A one-dimensional mixture of one Bose gas and two Fermi gases with contact repulsion

Spinless particles fill an infinite line, with ħ = 1, total density 1 and pair potentials λc δ(x − x′). We bound the ground-state energy per particle, E, at λ = 0.05, 0.2, 0.5 and 5.

Species | Density | Mass | c with A | c with B | c with C
A (boson) | 0.1 | 1 | 3 | 2 | 0
B (fermion) | 0.4 | 5 | 2 | – | 4
C (fermion) | 0.5 | 1 | 0 | 4 | –

Bounds on E and e(γ) are rounded outwards (lower ones down, upper ones up). Gaps come from the printed numbers.

A Lieb–Liniger gas of density n, inverse mass μ and coupling g has the energy density μn³e(γ)/2, with γ = g/(μn). Here e rises from γ at weak coupling to π²/3, and is enclosed from its integral equation, at the unrounded γ. The lowest state of any symmetry is bosonic, so this is a lower bound for any set of species that share μ and g. Split H into such pieces, where the μ's of those that hold a species add to at most its 1/mass, and the g's of those that hold a pair to at most its λc. The pieces' energies add to a lower bound. Like fermions never meet, so their coupling counts as ∞.

λ | Piece | n | μ | g | γ | e(γ) ≥ | Energy
0.05 | AB | 0.5 | 0.019 | 0.1 | 10.5 | 2.346 | 0.00279
0.05 | BC | 0.9 | 0.048 | 0.2 | 4.63 | 1.705 | 0.02983
0.05 | A | 0.1 | 0.981 | 0.05 | 0.510 | 0.3719 | 0.00018
0.05 | B | 0.4 | 0.133 | ∞ | ∞ | 3.289 | 0.01400
0.05 | C | 0.5 | 0.952 | ∞ | ∞ | 3.289 | 0.19570
So E ≥ 0.2425.
0.2 | AB | 0.5 | 0.032 | 0.4 | 25.0 | 2.823 | 0.0056
0.2 | BC | 0.9 | 0.168 | 0.8 | 5.29 | 1.815 | 0.1111
0.2 | A | 0.1 | 0.968 | 0.2 | 2.07 | 1.073 | 0.0005
0.2 | C | 0.5 | 0.832 | ∞ | ∞ | 3.289 | 0.1710
So E ≥ 0.288.
0.5 | BC | 0.9 | 0.2 | 2 | 11.1 | 2.383 | 0.1737
0.5 | A | 0.1 | 1 | 1.5 | 15.0 | 2.571 | 0.0013
0.5 | C | 0.5 | 0.8 | ∞ | ∞ | 3.289 | 0.1645
So E ≥ 0.339. Unused coupling: AB 1.
5 | BC | 0.9 | 0.2 | 20 | 111 | 3.174 | 0.2314
5 | A | 0.1 | 1 | 15 | 150 | 3.203 | 0.0016
5 | C | 0.5 | 0.8 | ∞ | ∞ | 3.289 | 0.1645
So E ≥ 0.397. Unused coupling: AB 10.

From above, a group of species shares one Lieb–Liniger wavefunction, with μ averaged over its particles and g over its pairs. Groups that overlap are independent, and add the mean field λc n n′ for each two of their species. Separate domains divide the line; n is then the density inside one, and its energy is weighted by its share.

λ | Group | Domain (share) | n | μ | g | γ | e(γ) ≤ | Energy
0.05 | A | 1 (1) | 0.1 | 1 | 0.15 | 1.50 | 0.8624 | 0.00043
0.05 | B | 1 (1) | 0.4 | 0.2 | ∞ | ∞ | 3.290 | 0.02106
0.05 | C | 1 (1) | 0.5 | 1 | ∞ | ∞ | 3.290 | 0.20563
Mean field adds 0.04400, so E ≤ 0.2712.
0.2 | A | 1 (1) | 0.1 | 1 | 0.6 | 6.00 | 1.919 | 0.0010
0.2 | B | 1 (1) | 0.4 | 0.2 | ∞ | ∞ | 3.290 | 0.0211
0.2 | C | 1 (1) | 0.5 | 1 | ∞ | ∞ | 3.290 | 0.2056
Mean field adds 0.1760, so E ≤ 0.404.
0.5 | A | 1 (0.68) | 5/34 | 1 | 1.5 | 10.2 | 2.325 | 0.0025
0.5 | C | 1 (0.68) | 25/34 | 1 | ∞ | ∞ | 3.290 | 0.4447
0.5 | B | 2 (0.32) | 1.25 | 0.2 | ∞ | ∞ | 3.290 | 0.2056
So E ≤ 0.653.
5 | A | 1 (0.68) | 5/34 | 1 | 15 | 102 | 3.165 | 0.0034
5 | C | 1 (0.68) | 25/34 | 1 | ∞ | ∞ | 3.290 | 0.4447
5 | B | 2 (0.32) | 1.25 | 0.2 | ∞ | ∞ | 3.290 | 0.2056
So E ≤ 0.654.

Method | λ = 0.05 | λ = 0.2 | λ = 0.5 | λ = 5
E ≥, pieces of one species (0.02 s per λ) | 0.2271 | 0.227 | 0.227 | 0.228
E ≥, pieces of up to two species (0.04 s) | 0.2425 | 0.288 | 0.339 | 0.397
E ≥, pieces of up to three species (0.04 s) | 0.2425 | 0.288 | 0.339 | 0.397
E ≤, all independent | 0.2712 | 0.404 | 0.668 | 4.629
E ≤, one group | 1.1186 | 1.119 | 1.119 | 1.119
E ≤, all apart | 0.7120 | 0.767 | 0.818 | 0.930
E ≤, best grouping | 0.2712 | 0.404 | 0.653 | 0.654
best gap/upper bound | 11% | 29% | 48% | 39%